Temple and Schur bounds for Fe₄ as a sulfide-bridged cubane

All 4 sites are Fe³⁺ (s = 5/2). H = Σ J Sᵢ·Sⱼ over 6 bonds (model values, cm⁻¹):
J = 250 on 2–4
J = 230 on 1–4
J = 200 on 1–2, 1–3, 2–3, 3–4
Bound E(S), the lowest energy of total spin S, and find the ground state's spin.

Bounds are rounded outwards (lower ones down, upper ones up), and the squared elements w and the terms of Schur's sum are rounded up. Errors and differences come from the printed numbers.

With S(…) summing spins, H is H₀ = 200 S₁·S₂ + 230 S(1,2)·S₄ + 200 S(1,2,4)·S₃ plus V = 20 S₂·S₄. If S(1,2) and S(1,2,4) have spins a and b, H₀ has Kambe's levels ε = −15 a(a+1) + 15 b(b+1) + 100 S(S+1) − 3631.25. Also 20 S₂·S₄ ≥ −20×(5/2)×(5/2 + 1) = −175.

By Weyl, a sector's nth level is at least its nth ε − 175; ρ is this bound for n = 2. Its first Kambe state has ⟨H⟩ = η ≥ E, where each bond of V adds J × projection factors × the dot product of the groups it joins. V's squared elements w to other states follow from 6j symbols, and only nonzero ones are listed. Temple gives E ≥ η − Σw/(ρ − η) if η < ρ. The Schur complement gives E ≥ L if L < ρ and Σ w/(ε − 175 − L) ≤ η − L.

S = 0, 6 multiplets: (a, b) = (5, 5/2) at ε = −3950, (4, 5/2) at −3800, (3, 5/2) at −3680, (2, 5/2) at −3590, …
  η = −3950 + 20×(1/2)×(−15) = −4100, and ρ = −3975.
  To (4, 5/2) at −3800: w = 20²×275/144 < 763.9
  Temple: E ≥ −4100 − 763.9/125 ≥ −4106.12.
  Schur: L = −4105.84 works, as 763.9/130.84 ≤ 5.839 ≤ 5.84.

S = 1, 15 multiplets: (a, b) = (5, 5/2) at ε = −3750, (4, 3/2) at −3675, (5, 7/2) at −3645, (4, 5/2) at −3600, …
  η = −3750 + 20×(1/2)×(−15) = −3900, and ρ = −3850.
  To (4, 5/2) at −3600: w = 20²×275/144 < 763.9
  Temple: E ≥ −3900 − 763.9/50 ≥ −3915.28.
  Schur: L = −3905.84 works, as 763.9/130.84 ≤ 5.839 ≤ 5.84.

Diagonalization certifies −4103.8834 ≤ E(0) ≤ −4103.8833. Errors from that upper end, relative to η − E ≈ −4100 + 4103.8833 = 3.8833, with Schur and Ritz keeping the lowest Kambe states exactly:
  Weyl: ≥ −4125 (544%)
  Temple: ≥ −4106.12 (58%)
  1 state: ≥ −4105.84 (50%), ≤ −4100 (100%)
  2 states: ≥ −4103.943 (1.5%), ≤ −4103.74 (3.7%)
  3 states: ≥ −4103.8850 (0.044%), ≤ −4103.8795 (0.098%)
Second-order perturbation theory, −4100 − 763.9/150 ≈ −4105.09, is too low by 31% of η − E.

For other spins Weyl gives E(2) ≥ −3525 from (5, 5/2), E(3) ≥ −2925 from (5, 5/2), E(4) ≥ −2125 from (5, 5/2), and no less for the rest. So S = 0 is lowest, by between −3905.84 + 4103.8833 = 198.0433 and −3900 + 4103.8834 = 203.8834 cm⁻¹.